A spin-1 Coulomb problem with Rashba coupling

In effective atomic units, H = ½p² + 1.5(S_xp_y − S_yp_x) − 1/r, with spin-1 matrices S. Enclose E, the lowest level with J_z = L_z + S_z = 0, in the 2D continuum.

Bounds are rounded outwards (lower ones down, upper ones up), and each ε up to which W ≥ 0 is proved is rounded down. Gaps and percentages come from the printed numbers.

Without the attraction, H₀ has the lowest band ½p² − √((1.5p_y)² + (1.5p_x)²). Its minimum is at |p| = 1.5, where the energy is E₀ = −1.5²/2 = −1.125.

Absorbing the coupling into a matrix gauge field costs at most (2.25 + 2.25)/2, so the diamagnetic inequality gives E ≥ −2 − 2.25 = −4.25. Giving 0.285p² to the attraction puts its lowest level in this sector, n = 1/2, at −2/0.57. Then the band of H₀ − 0.285p² starts at −1.5²/0.86 = −225/86. Together, E ≥ −6.126. From above, the trial function e^(−λr) with n, m, spin = 1/2, 0, 0 has ⟨H⟩ = 0.5λ² − 2λ, and λ = 2 gives E ≤ −2.

To prove E ≥ ε, show that H − ε has no negative eigenvalue. For a share t of the kinetic energy, write H − ε = [t(p² + λ²)/2 − 1/r] + W. The bracket is diagonal in the Sturmians, which are Coulomb functions with the common exponent λ and ⟨1/r⟩ = 1. Its entries are tλn − 1, with n = radial nodes + |m| + ½, so only the first few are negative. If W ≥ 0, then W ≥ WP(PWP)⁻¹PW for any projector P (Aronszajn), and with P on a few Sturmians that leaves a finite matrix. For one function φ, with w = ⟨s, Wφ⟩ on each Sturmian s, the determinant changes sign, so that one negative eigenvalue is lifted, if ⟨φ, Wφ⟩ + Σw²/(tλn − 1) < 0. Sturmians left out of a table have w = 0.

Take t = 0.46, λ = 3 and ε = −4.16. Then the band of H₀ − 0.23p² starts at −1.5²/1.08 = −25/12. That is at least ε + tλ²/2 = −2.09, so W ≥ 0. For the single Sturmian φ with n, m, spin = 1/2, 0, 0,
  Wφ = [0.81/r − 0.34 + 1.5(S_xp_y − S_yp_x)]φ.
The table has each operator's element between s and φ at λ = 1. By scaling, w is their sum with the weights −0.34/3 ≈ −0.11333 and 1.5, plus 0.81 for s = φ.
s (n, m, spin) | overlap | S_xp_y − S_yp_x | w | tλn − 1 | w²/(tλn − 1)
1/2, 0, 0 | 1/2 | 0 | 0.7533 | −0.31 | −1.831
3/2, 0, 0 | −1/2 | 0 | 0.05667 | 1.07 | 0.0030
3/2, 1, −1 | 0 | 1/2 | 0.7500 | 1.07 | 0.5257
3/2, −1, +1 | 0 | −1/2 | −0.7500 | 1.07 | 0.5257
The last column and ⟨φ, Wφ⟩ = 0.7533 add up to −0.023 < 0. That lifts the bracket's only negative entry, so E ≥ −4.16.

A mixture φ = Σ c·s does better, at t = 0.42, λ = 3 and ε = −3.9. Then the band of H₀ − 0.21p² starts at −1.5²/1.16 = −225/116. That covers ε + tλ²/2 = −2.01. With ⟨X⟩ for ⟨s, Xφ⟩ at λ = 3,
  w = ⟨s, Wφ⟩ = 1.74·n·c − 0.6⟨1⟩ + 1.5⟨S_xp_y − S_yp_x⟩.
s (n, m, spin) | c | ⟨1⟩ | ⟨S_xp_y − S_yp_x⟩ | w | tλn − 1 | w²/(tλn − 1)
1/2, 0, 0 | 5 | 0.83333 | −1.0000 | 2.3500 | −0.37 | −14.926
3/2, 0, 0 | 0 | −0.83333 | 0 | 0.50000 | 0.89 | 0.28090
3/2, 1, −1 | −1 | −0.50000 | 2.5000 | 1.4400 | 0.89 | 2.3299
3/2, −1, +1 | 1 | 0.50000 | −2.5000 | −1.4400 | 0.89 | 2.3299
5/2, 0, 0 | 0 | 0 | 1.0000 | 1.5000 | 2.15 | 1.0465
5/2, 1, −1 | 0 | 0.28868 | 0 | −0.17321 | 2.15 | 0.0140
5/2, −1, +1 | 0 | −0.28868 | 0 | 0.17321 | 2.15 | 0.0140
Here Σ cw = 8.870 and the last column sums to −8.911. Their total is negative, so E ≥ −3.9.

Now P takes all Sturmians with n ≤ N. The upper bound is Rayleigh–Ritz's in the same shells, with its own λ, and both are checked in interval arithmetic.
N | functions | λ | t | lower | upper | gap/binding | seconds, given λ
1/2 | 1 | 2.9 | 0.474 | −4.15 | −2.0 | 0.79 | 0.009
3/2 | 4 | 2.8 | 0.458 | −3.875 | −3.72 | 0.057 | 0.009
5/2 | 7 | 2.8 | 0.45 | −3.8358 | −3.814 | 0.0081 | 0.007
9/2 | 13 | 2.8 | 0.45 | −3.830561 | −3.83033 | 8.5e-5 | 0.008
13/2 | 19 | 2.8 | 0.45 | −3.8305039 | −3.8305016 | 8.5e-7 | 0.008
The binding energy obeys 2.7055016 ≤ E₀ − E ≤ 2.7055039, and relative gaps use its lower end. The earlier lower bounds fall short of the best upper one by 16% (diamagnetic inequality), 85% (shared kinetic energy), 12% (one-function projection) and 2.6% (mixture).

Perturbation theory from −2 adds −2.25 (|m| = 1) at second order. Its total, −4.250, is below the best lower bound by 16% of the binding energy.

At N = 9/2 and λ = 2.8, a small t leaves more Sturmians with tλn < 1, and a large t makes W ≥ 0 fail sooner:
t | 1/(tλ) | W ≥ 0 is proved up to ε = | lower
0.05 | 7.14 | −1.381 | none found
0.1 | 3.57 | −1.642 | −3.8338
0.2 | 1.79 | −2.191 | −3.83117
0.45 | 0.794 | −3.810 | −3.830561
0.72 | 0.496 | −6.841 | −6.85

The best Ritz function's moments (uncertified), with the first trial's in brackets, are ⟨1/r⟩ ≈ 4.41 (4.00), ⟨r⟩ ≈ 0.435 (0.500) and ⟨S_xp_y − S_yp_x⟩ ≈ −2.16 (0). The weights of abs(m) = 0 and 1 are 0.7214 and 0.2786.

Varying a factor on the coupling:
factor | E₀ | binding at least | at most
0.3 | −0.10125 | 2.0944 | 2.0945
0.7 | −0.55125 | 2.4137 | 2.4138
1 | −1.125 | 2.7055 | 2.7056
1.4 | −2.205 | 3.1054 | 3.1055

The sector's lowest level of H + g(S_xp_y − S_yp_x) is concave in g, and its slope is the mean ⟨S_xp_y − S_yp_x⟩. So the chords between lower bounds at ±g and E ≤ −3.8305016 enclose that mean.
g | lower at g | lower at −g | mean ≥ | ≤
0.4 | −4.7774495 | −3.0500600 | −2.37 | −1.95
0.04 | −3.9179025 | −3.7447621 | −2.186 | −2.143
0.005 | −3.8413384 | −3.8196954 | −2.1674 | −2.1612